Coupled CH₃ tops in 3-methyl-1-butyne

In 3-methyl-1-butyne (SMILES C#CC(C)C), top 1 is a CH₃ on C and top 2 a CH₃ on C. Let φᵢ be top i's angle from the potential's minimum, right-handed about the bond that points out to it. With pᵢ = −i∂/∂φᵢ, yᵢ = 1 − cos 3φᵢ and sᵢ = sin 3φᵢ, the model on the torus is, in cm⁻¹,

H = 5.41p₁² + 5.41p₂² − 0.05p₁p₂ + 639y₁ + 639y₂ + 68y₁y₂ − 76s₁s₂.

The potential was fitted to MP2/def2-TZVP energies of relaxed structures (rms error 10 cm⁻¹), and the kinetic terms come from the moments of inertia; the rounded numbers define H. Each pᵢ is conserved modulo 3. Let E(σ₁,σ₂) be the lowest level with pᵢ ≡ σᵢ, and bound E(0,0), E(1,0), E(1,1) and E(1,−1) well enough to order them. All claims are about this model, not about experiment.

Bounds, including derived ones and the separated tops' levels, are rounded outwards (lower ones down, upper ones up), unless marked ≈. The percentage comes from the printed numbers.

First separate the tops, using −0.05p₁p₂ ≥ −0.025(p₁² + p₂²), 68y₁y₂ ≥ 0 and −76s₁s₂ ≥ −38(s₁² + s₂²). Then H ≥ h₁ + h₂, with h₁ = 5.385p₁² + 639y₁ − 38s₁² and h₂ the same for top 2. Plane waves with a bounded tail give their two lowest levels from below: h₁ has 114.828 and 340.09 for σ = 0, and 114.828 and 340.09 for σ = ±1. The sum of the two tops' lowest levels bounds a sector's lowest level. The smaller sum with one top excited, β, bounds its next level.

In every sector the separable bound is 229.656, and β = 454.918.

Against the upper bound E(0,0) ≤ 243.541006 found below, this is 13.9 too low (5.7% of E(0,0), in 300 ms), whereas the product state closest to the last Ritz vector below gives E(0,0) ≤ 243.86, 0.32 higher. Switching on one coupling at a time (uncertified), −0.05p₁p₂ moves the level by −0.00063 and leaves a slack of 0.55; 68y₁y₂ moves the level by 0.64 and leaves a slack of 0.64; −76s₁s₂ moves the level by −0.34 and leaves a slack of 13.

In waves with pᵢ = σᵢ + 3kᵢ, the diagonal is the kinetic energy plus 1346, and the elements for a step in (p₁, p₂) are −353.5 for ±(3, 0), −353.5 for ±(0, 3), 36 for ±(3, 3) and −2 for ±(3, −3). Keep |kᵢ| ≤ M. The Ritz vector's mean and variance, evaluated exactly, go into Temple's inequality with β. In the table it first beats the separable bound at M = 3, where it is 246.38 − 3199.4/(454.918 − 246.38) ≈ 231.0 for E(0,0). Differences between sectors are taken before the levels' bounds are rounded.

M | E(0,0) | E(1,0) − E(0,0) | E(1,1) − E(1,−1) | time
1 | [−3301, 428] | [−4437, 3733] | [−5475, 5496] | 7 ms
2 | [151, 273] | [−125, 124] | [−132, 132] | 20 ms
3 | [231, 247] | [−17, 16] | [−19, 19] | 30 ms
4 | [242.5, 243.7] | [−1.4, 1.2] | [−1.7, 1.7] | 50 ms
5 | [243.502, 243.546] | [−0.06, 0.05] | [−0.08, 0.08] | 70 ms
6 | [243.54016, 243.54108] | [−0.0014, 0.0010] | [−0.0019, 0.0019] | 90 ms
7 | [243.540994, 243.541007] | [−1.6×10⁻⁵, 1.5×10⁻⁵] | [−2.8×10⁻⁵, 2.8×10⁻⁵] | 100 ms
8 | [243.541005, 243.541006] | [2.83×10⁻⁶, 3.11×10⁻⁶] | [−2.5×10⁻⁷, 2.5×10⁻⁷] | 200 ms
9 | [243.541005, 243.541006] | [3.0047×10⁻⁶, 3.0063×10⁻⁶] | [−1.5×10⁻⁹, 1.5×10⁻⁹] | 200 ms
10 | [243.541005, 243.541006] | [3.0057×10⁻⁶, 3.0058×10⁻⁶] | [−7×10⁻¹², 7×10⁻¹²] | 400 ms
11 | [243.541005, 243.541006] | [3.0057×10⁻⁶, 3.0058×10⁻⁶] | [−4.3×10⁻¹⁴, −0.8×10⁻¹⁴] | 400 ms
12 | [243.541005, 243.541006] | [3.0057×10⁻⁶, 3.0058×10⁻⁶] | [−2.5402×10⁻¹⁴, −2.5331×10⁻¹⁴] | 500 ms
13 | [243.541005, 243.541006] | [3.0057×10⁻⁶, 3.0058×10⁻⁶] | [−2.5367×10⁻¹⁴, −2.5366×10⁻¹⁴] | 700 ms

The sign of E(1,0) − E(0,0) is fixed at M = 8 and the sign of E(1,1) − E(1,−1) is fixed at M = 11. The last row's bounds also put E(1,1) − E(1,0) in [3.0057×10⁻⁶, 3.0058×10⁻⁶], so the order in 3-methyl-1-butyne is E(0,0) < E(1,0) < E(1,1) < E(1,−1). The splitting E(1,0) − E(0,0) is 90.108 to 90.112 kHz. For independent tops the splittings would add; here the mean of E(1,±1) departs from that by an amount in [8.56×10⁻¹⁴, 8.57×10⁻¹⁴]. Alone, and uncertified, −0.05p₁p₂ would make E(1,1) − E(1,−1) equal to −1.3×10⁻¹⁴, and −76s₁s₂ to 1.3×10⁻¹⁵.

Gaps and ratios use the printed bounds unless stated. Intermediate decimals and uncertified values are each rounded from full precision. The conclusions use the row M = 13.